Two-dimensional H in an anisotropic trap: a short moment bootstrap, with its complete proof

An electron moves in the xz plane at distance r from a charge 1 fixed at the origin, and at distance ρ from the z axis. A harmonic trap centred on the origin has frequency 15 along z and 4 across. E is the ground-state energy. In atomic units
  H = −∇²/2 + V, with V = −1/r + 8ρ² + 225z²/2.
A large variational calculation gives a computed E, which guides the searches but is not used in the proofs. The task is to bound E from both sides without a basis set, by a proof that can be checked by hand.

The configurations are 0 ≤ ρ ≤ r, and V = −1/r + 225r²/2 − 209ρ²/2. The lowest state is unique and has no nodes, so it is a function of r and ρ². With Δ = ∇², off the axis,
  |∇r|² = 1, |∇ρ|² = 1, ∇r·∇ρ = ρ/r, Δr = 1/r, Δρ = 0.

Let ψ be the lowest state, ⟨X⟩ the mean of X with weight |ψ|², and g = ∇ ln ψ. For any function f, ⟨f(H − E)⟩ = 0, which after integrating by parts reads
  ⟨f|g|²/2 + f(V − E) − Δf/4⟩ = 0.
For any vector field Y, integrating by parts gives
  ⟨Y·g + div Y/2⟩ = 0,
where div(h∇v) = ∇h·∇v + hΔv. Here Y and ∇f must stay bounded near the charges, have no jumps, and grow at most like a power, so that no boundary term is left. The bootstrap keeps a few of these identities, forgets that they come from a wave function, and allows any probability distribution of the configuration and of g that satisfies them. The bound is the lowest energy of any allowed distribution. An identity that this distribution already satisfies can't improve it alone. One that it violates may not either, if other distributions tie with it. To prove a bound, add the identities with multipliers, so that f and Y become sums, and κ multiplies the virial theorem, ⟨|g|²/2 − V′/2⟩ = 0, where V′ is the derivative of V with respect to a dilation, which multiplies each term by its degree in length. Completing the square in g gives
  ⟨f(V − E) − κV′/2 − Δf/4 + div Y/2 − |Y|²/(2(f + κ))⟩ ≤ 0, provided that f ≥ 0 and f + κ ≥ 0.
So if the function in these brackets is nowhere negative with E₀ in place of E, then (E − E₀)⟨f⟩ ≥ 0, and E ≥ E₀. “Proved” means that this was verified rigorously for all configurations by Bernstein subdivision. Proved bounds are rounded outwards. Limits are for ε → 0⁺, and a vanishing probability can still add to a mean that is large there. The distributions are rounded, so they meet even the kept identities only to within about 3% of their terms.

Each round scans a list of 11 simple identities for single additions, taking each f with its matching Y. It also looks for groups, by adding all the identities up to some degree and, if they gain, dropping the least useful in turn. It sets aside additions that gain too little, are numerically doubtful, or would bring more than 6 new identities or 10 in all. Of the rest it keeps the one with the largest estimate of ln(old gap/new gap)/(n + 1), even if another has a better bound. Here n is the number of identities added, and the gap is to the computed E. Any other additions shown are picked afterwards, and only if their bounds are worse and don't nearly tie. The tests on the distributions also come afterwards, and play no part in the choice.

Start with (1) and (2):
  (1) f = 1: ⟨|g|²⟩/2 − ⟨1/r⟩ + 225⟨r²⟩/2 − 209⟨ρ²⟩/2 − E = 0.
  (2) Y = ∇r: ⟨∇r·g⟩ + ⟨1/r⟩/2 = 0.
With f = 1 and Y = 2.3∇r, E ≥ −1.6 is proved.
The allowed distribution with the lowest energy is about this one (computed), which no wave function has:
  probability 1 at r = 0.215, ρ = 0.215 (perpendicular to the axis), with g = −2.3∇r

Round 1. Some of the candidate identities, tested on this distribution with E = −1.6:
  (3) Y = r∇r: ⟨r∇r·g⟩ + 1 = 0.
    Here the left side is −0.49 + 1.00 ≈ 0.51.
  (4) Y = ρ∇ρ: ⟨ρ∇ρ·g⟩ + 1/2 = 0.
    Here the left side is −0.495 + 0.500 ≈ 0.005.
  (5) The virial theorem, from ⟨[H, G]⟩ = 0 for the generator G of dilations: ⟨|g|²⟩/2 − ⟨1/r⟩/2 − 225⟨r²⟩/2 + 209⟨ρ²⟩/2 = 0.
    Here the left side is 2.65 − 2.33 − 5.20 + 4.83 ≈ −0.05.
Adding identities to those kept so far would give (computed):
  (3): E ≥ −0.7
  (4): no gain (meaning under about 1% of what is left to gain)
  (5): no gain
  (3) and (4): E ≥ 2.7
Keep (3) and (4). With f = 1 and Y = (2 + 10r)∇r − 7.33ρ∇ρ, E ≥ 2.72 is proved.
The allowed distribution with the lowest energy is about this one (computed), which no wave function has:
  probability 0.79 at r = 0.17, ρ = 0 (along the axis), with g = −3.7∇r
  probability 0.21 at r = 0.63, ρ = 0.63 (perpendicular to the axis), with g = −8.3∇r + 4.62∇ρ
  probability 2.5ε at r = ε, ρ = 0 (at the origin, along the axis), with g = −2∇r

Round 2. Some of the candidate identities, tested on this distribution with E = 2.72:
  (6) Y = rρ∇ρ: ⟨rρ∇ρ·g⟩ + ⟨r⟩/2 + ⟨ρ²/r⟩/2 = 0.
    Here the left side is −0.307 + 0.133 + 0.066 ≈ −0.108.
  (7) f = r²: ⟨r²|g|²⟩/2 − 1 − ⟨r⟩ + 225⟨r⁴⟩/2 − 209⟨r²ρ²⟩/2 − E⟨r²⟩ = 0.
    Here the left side is 0.72 − 1.00 − 0.27 + 3.80 − 3.46 − 0.29 ≈ −0.50.
  (8) Y = r²∇r: ⟨r²∇r·g⟩ + 3⟨r⟩/2 = 0.
    Here the left side is −0.391 + 0.400 ≈ 0.009.
  (9) f = r: ⟨r|g|²⟩/2 − ⟨1/r⟩/4 − 1 + 225⟨r³⟩/2 − 209⟨rρ²⟩/2 − E⟨r⟩ = 0.
    Here the left side is 1.82 − 1.87 − 1.00 + 6.34 − 5.49 − 0.73 ≈ −0.93.
  (5) as above.
    Here the left side is 6.8 − 3.7 − 11.9 + 8.7 ≈ −0.1.
Adding identities to those kept so far would give (computed):
  (9): no gain
  (6), (7) and (8): E ≥ 3.51
  (5): no gain
Keep (6), (7) and (8). Leaving one of them out would give, for example (computed):
  (6) and (7) alone: E ≥ 2.80
  (7) and (8) alone: no gain
With none left out, the optimum is near f = 1 + 0.64r² and Y = (2 + 9.24r + 12.3r²)∇r + (−5.64ρ − 10.9rρ)∇ρ.
The search goes on, and adds identities in one more round. A short proof is then sought for each round in turn, from the last back, and this is the latest round that gives one. The best bound proved along the way, by Bernstein subdivision, is E ≥ 3.577, with f = 1 + 1.8r + 0.09r², Y = (3.21 + 11.78r + 30.2r²)∇r + (−5.06ρ − 25.4rρ)∇ρ and κ = 0.3.

No short proof is found for E₀ = 3.5 or 3.46, so settle for E₀ = 3.4. Try larger and larger scales for the multipliers, rounding them to whole numbers one at a time and optimizing the rest again. The shortest proof found has f = 8 + 5r² and Y = (16 + 73r + 98r²)∇r + (−45ρ − 87rρ)∇ρ. Then
  Δf = 20
  div Y = 16/r + 101 + 207r − 87ρ²/r
  |Y|² = (16 + 73r + 98r²)² + (−45ρ − 87rρ)² + 2ρ(16 + 73r + 98r²)(−45ρ − 87rρ)/r
  U = f(V − E₀) − Δf/4 + div Y/2 = 18.3 + 98.5r − 43.5ρ²/r + 883r² − 836ρ² + 562.5r⁴ − 522.5r²ρ²
No term of f is negative, so it remains to show that 2fU ≥ |Y|². Multiply by D = 5r, which is positive:
  2DU = 183r + 985r² − 435ρ² + 8830r³ − 8360rρ² + 5625r⁵ − 5225r³ρ²
  D|Y|² = 1280r + 11680r² − 7200ρ² + 42325r³ − 36645rρ² + 71540r⁴ − 68460r²ρ² + 48020r⁵ − 47415r³ρ²
  N = D(2fU − |Y|²) = 184r − 3800r² + 3720ρ² + 29230r³ − 30235rρ² − 66615r⁴ + 66285r²ρ² + 41130r⁵ − 36185r³ρ² + 28125r⁷ − 26125r⁵ρ²
Put ρ = rv, with r ≥ 0 and 0 ≤ v ≤ 1. Then
  N = 184r − 3800r² + 29230r³ − 66615r⁴ + 3720r²v² + 41130r⁵ − 30235r³v² + 66285r⁴v² + 28125r⁷ − 36185r⁵v² − 26125r⁷v²
Rounding each coefficient down gives N ≥ 4Q, where
  Q = rQ₁
  Q₁ = 46 − 950r + 7300r² − 16675r³ + 930rv² + 10275r⁴ − 7575r²v² + 16550r³v² + 7025r⁶ − 9050r⁴v² − 6550r⁶v²
    = (1 − v²)Q₂ + v²Q₃
  Q₂ = 46 − 950r + 7300r² − 16675r³ + 10275r⁴ + 7025r⁶
    Its terms come closest to cancelling near r = 0.5, so try simple squares, including some that are small there, and choose among them by linear programming:
    = (1 − 11r + 18r²)²(135 + 24r + 20r²)/3 + 300r²(1 − 4r²)² + 1 + 32r + 313r²/3 + 107r³/3 + 649r⁴/3 + 48r⁵ + 65r⁶
  Q₃ = 46 − 20r − 275r² − 125r³ + 1225r⁴ + 475r⁶
    Its terms come closest to cancelling near r = 0.43, so try simple squares, including some that are small there, and choose among them by linear programming:
    = 40(1 − 5r²)² + (1 + 8r²)(2 − 5r)² + 2 + 68r² + 35r³ + 25r⁴ + 475r⁶
In the final forms, every term is a product of squares and of factors that are nonnegative in the allowed ranges, so N ≥ 0 everywhere, and E ≥ 3.4.

For an upper bound, try ψ = P exp(−S), with S = αr and P a polynomial. With the parameters optimized (computed), a constant polynomial gives 5.533. Add up to three more terms, one at a time, for as long as each closes at least 5% of the gap to the computed E and leaves the working short.
For the first of them, eight candidates are tried. The best, and a few of those that do clearly worse, would give:
  ρ⁴: 5.530
  r⁴: 5.293
  r³: 5.112
  r: 4.486
Keep r.
The other seven are tried for the next term, and are listed in the same way:
  ρ²: 3.957
  r² − ρ²: 3.820
  r³: 4.343
  r⁴: 4.378
Keep r² − ρ².
The other six are tried for the next term, and are listed in the same way:
  r³: 3.817
  rρ²: 3.813
  r²: 3.811
Keep r².

Take S = 17r/3 and P = 2 + 10r − 18(r² − ρ²) + 3r². By the variational principle E ≤ ⟨WP² + |∇P|²/2⟩/⟨P²⟩, where ⟨X⟩ is now the mean of X with weight exp(−2S). Here
  W = V + ΔS/2 − |∇S|²/2 = 11/(6r) − 289/18 + 225r²/2 − 209ρ²/2
  P² = 4 + 40r + 40r² + 72ρ² − 300r³ + 360rρ² + 225r⁴ − 540r²ρ² + 324ρ⁴
  |∇P|²/2 = 50 − 300r + 360ρ²/r + 450r² − 432ρ²
Averaged over directions, ρ² → r²/2, ρ⁴ → 3r⁴/8 and ρ⁶ → 5r⁶/16. The radial integral has the weight r, with r from 0 to ∞. Every integrand is then a polynomial times an exponential, and ∫rⁿ exp(−kr) = n!/kⁿ⁺¹.
With the exact means, ⟨P²⟩ ≈ 13.187 and ⟨WP² + |∇P|²/2⟩ ≈ 50.278, which proves E ≤ 3.813.

Together, 3.4 ≤ E ≤ 3.813, a window of 0.413.